Delsarte–Yudin and Cohn–Woo three-point bounds for 42 particles on the sphere S⁶ with the logarithmic repulsion −ln r

N = 42 classical particles lie on the unit sphere in ℝ⁷, and r is the chord between two. The energy E sums −ln r over all 861 pairs, and E₀ is its minimum.

Bounds are rounded outwards (lower ones down, upper ones up). The percentages that pairs and triples leave or close come from the printed bounds, and shares of the slack are rounded so that they add up.

With t = x·y = 1 − r²/2, a pair has f(t) = −½ ln(2 − 2t). The zonal polynomials of S⁶ are P₁ = t, P₂ = (7t² − 1)/6, P₃ = (3t³ − t)/2, P₄ = (33t⁴ − 18t² + 1)/16, P₅ = (143t⁵ − 110t³ + 15t)/48, … By the addition theorem, each structure factor S_k = 1 + (1/21) Σ_pairs P_k(t) is a sum of squares. For h = Σ c_k P_k,
E = 882 c₀ − 21 h(1) + Σ_pairs (f − h) + 21 Σ_(k≥1) c_k S_k,
so E₀ ≥ 882 c₀ − 21 h(1) if h ≤ f and c₁, c₂, … ≥ 0.

Where should h touch f? The uniform moments are ⟨t^j⟩ = 0, 1/7, 0, 1/21, 0, … If S₁ to S_m vanished, a particle's 41 partners would have Σ t^j = 42⟨t^j⟩ − 1 = −1, 5, −1, 1, −1, … up to j = m. Rule m, the Gauss or Radau quadrature for these sums, puts w partners at each root t of a polynomial. As f's derivatives are nonnegative, its Hermite interpolant there is an h ≤ f. Each has c_k ≥ 0, and proves E₀ ≥ 21 Σ w f. The last column is the rule's own 1 + Σ w P_(m+1)(t), which no real configuration can make negative. All entries are calculated from the unrounded t and w.
m | polynomial | t (w) | f(t) | lower bound | S_(m+1)
1 | 41t + 1 | −0.024 (41) | −0.3586 | −308.8 | −5.8
2 | (t + 1)(10t − 1) | −1 (4.64), 1/10 (36.36) | −0.6931, −0.2939 | −291.92 | −5.4
3 | 17t² + 3t − 2 | −0.442 (16.8), 0.266 (24.2) | −0.5297, −0.1920 | −284.494 | −0.49
4 | (t + 1)(9t² + t − 1) | −1 (0.43), −0.393 (17.8), 0.282 (22.78) | −0.6931, −0.5125, −0.1807 | −284.173 | 1.3
At m = 5, 3t³ + 9t² + t − 1 has a root outside (−1, 1). Rule 4 has S₆ = 2.7, S₇ = −0.0022, S₈ = 0.77, S₉ = 0.85, S₁₀ = 1.6. Imposing S_k ≥ 0 up to k = 18 gives −284.173.

For an explicit h of degree 4, round the nodes to −1, −0.4, −0.4, 0.3, 0.3 (doubled where h is tangent). Calculated unrounded and shown to 6 decimals, f's divided differences are
order 0: −0.693147, −0.51481, −0.51481, −0.168236, −0.168236
order 1: 0.297229, 0.357143, 0.495105, 0.714286
order 2: 0.099856, 0.197089, 0.313115
order 3: 0.074794, 0.165752
order 4: 0.069967
h = −0.693147 + 0.297229(t + 1) + 0.099856(t + 1)(t + 0.4) + 0.074794(t + 1)(t + 0.4)² + 0.069967(t + 1)(t + 0.4)²(t − 0.3)
= −0.347367 + 0.499875t + 0.263872t² + 0.179745t³ + 0.069967t⁴
= −0.306339 + 0.55979 P₁ + 0.258888 P₂ + 0.11983 P₃ + 0.033923 P₄.
Here f − h = (t + 1)(t + 0.4)²(t − 0.3)² f⁽⁵⁾(ξ)/120 ≥ 0, h(1) = 0.666092 and E₀ ≥ −284.18.

Could real particles follow rule 4? Call its shells A, B, C. The polynomials ℓ_a = Σ ℓ_ak P_k that are 1 on shell a and 0 on the others are 0.0408 + 0.1429 P₁ + 1.102 P₂, 0.3404 − 1.7506 P₁ − 2.091 P₂, 0.6188 + 1.6078 P₁ + 0.989 P₂. Sums of their products would be uniform averages, so a pair in shell c, at t, would carry 42 Σ ℓ_ak ℓ_bk P_k(t)/n_k − ℓ_a(1)δ_bc − ℓ_b(1)δ_ac triangles with the other sides a and b, where n_k = 1, 7, 27 counts harmonics. The table uses the unrounded t and ℓ, and takes each triangle on one of its sides.
ab on c | Gram determinant | count
AA on A | −4 | −0.735
AB on A | −1.942 | 2.001
AC on A | −0.515 | −1.837
BB on A | −0.619 | −6.722
BC on A | −0.012 | 22.517
CC on A | −0.319 | 2.095
BB on B | 0.414 | 4.727
BC on B | 0.698 | 12.231
CC on B | 0.623 | 10.002
CC on C | 0.806 | 13.92
The count is negative for AA on A, AC on A and BB on A. The count is positive, although a negative determinant forbids the triangle, for AB on A, BC on A and CC on A.

For three distinct particles x, y, z let u = x·y, v = x·z, p = y·z − uv and q = (1 − u²)(1 − v²). The zonal polynomials of the azimuths about x become Q₀ = 1, Q₁ = p, Q₂ = (6p² − q)/5, Q₃ = (8p³ − 3pq)/5, Q₄ = (80p⁴ − 48p²q + 3q²)/35, Q₅ = (24p⁵ − 20p³q + 3pq²)/7, … Averaged over triples, M_k[i, j] = 40⟨u^i v^j Q_k⟩ + ⟨u^(i+j) (1 − u²)^k⟩ is positive semidefinite, by the same addition theorem, and the Gram determinant requires q ≥ p². A semidefinite program adds this up to total degree D, and interval arithmetic verifies its bound.
D | moments | nearest shells t (w) with w > 0.06, uncertified | lower bound | seconds
8 | 40 | −1 (0.1), −0.85 (0.8), −0.38 (17.6), 0.28 (22.5), 0.48 (0.1) | −284.129 | 0.6
10 | 66 | …, −0.81 (0.9), −0.39 (15.9), −0.16 (2), 0.29 (22), 0.56 (0.1) | −284.092 | 1.0
12 | 101 | …, −0.83 (0.2), −0.55 (5.3), −0.31 (13.1), 0.14 (1.8), 0.3 (20.5) | −284.073 | 3.6
14 | 146 | …, −0.6 (3.3), −0.36 (13.7), −0.09 (1.8), 0.19 (4.2), 0.31 (17.8) | −284.062 | 10
16 | 203 | …, −0.4 (6.3), −0.29 (8.7), 0.12 (1.5), 0.27 (13), 0.33 (7.9) | −284.059 | 21

The best of 1000 numerical descents has, numerically, 24 kinds of site, with t from −0.877 to 0.469. Its verified energy gives −284.059 ≤ E₀ ≤ −283.897. Random positions average −259.57, so the correlation energy (the amount that the upper bound saves) is 24.33. Pairs alone leave 1.1% of the correlation energy. Triples close 15.9% of that at D = 8, 29.3% at D = 10, 36.2% at D = 12, 40.2% at D = 14 and 41.3% at D = 16, leaving 0.67%.

At D = 10 the gain over pairs (uncertified) falls to 89% without M₀, 16% without M₁, 38% without M₂ and 30% without M₃. It stays above 95% without any one of q ≥ p², M₄ and M₅. At D = 16, S₁ to S₈ are 0, 0.00018, 0, 0.032, 1.5, 2.1, 0.50, 0.66 in the relaxed optimum (where 0 means under 10⁻⁴) and 0, 0.00045, 0.0038, 0.037, 1.8, 1.6, 0.64, 0.79 in the trial. On the trial, the certificate's slack comes from penalized triangles (36%), M₃ (30%), M₂ (14%), M₄ (10%) and smaller terms (10%). No pair's slack can exceed the gap, so interval bounds on it show that a ground state has every r ≥ 0.22.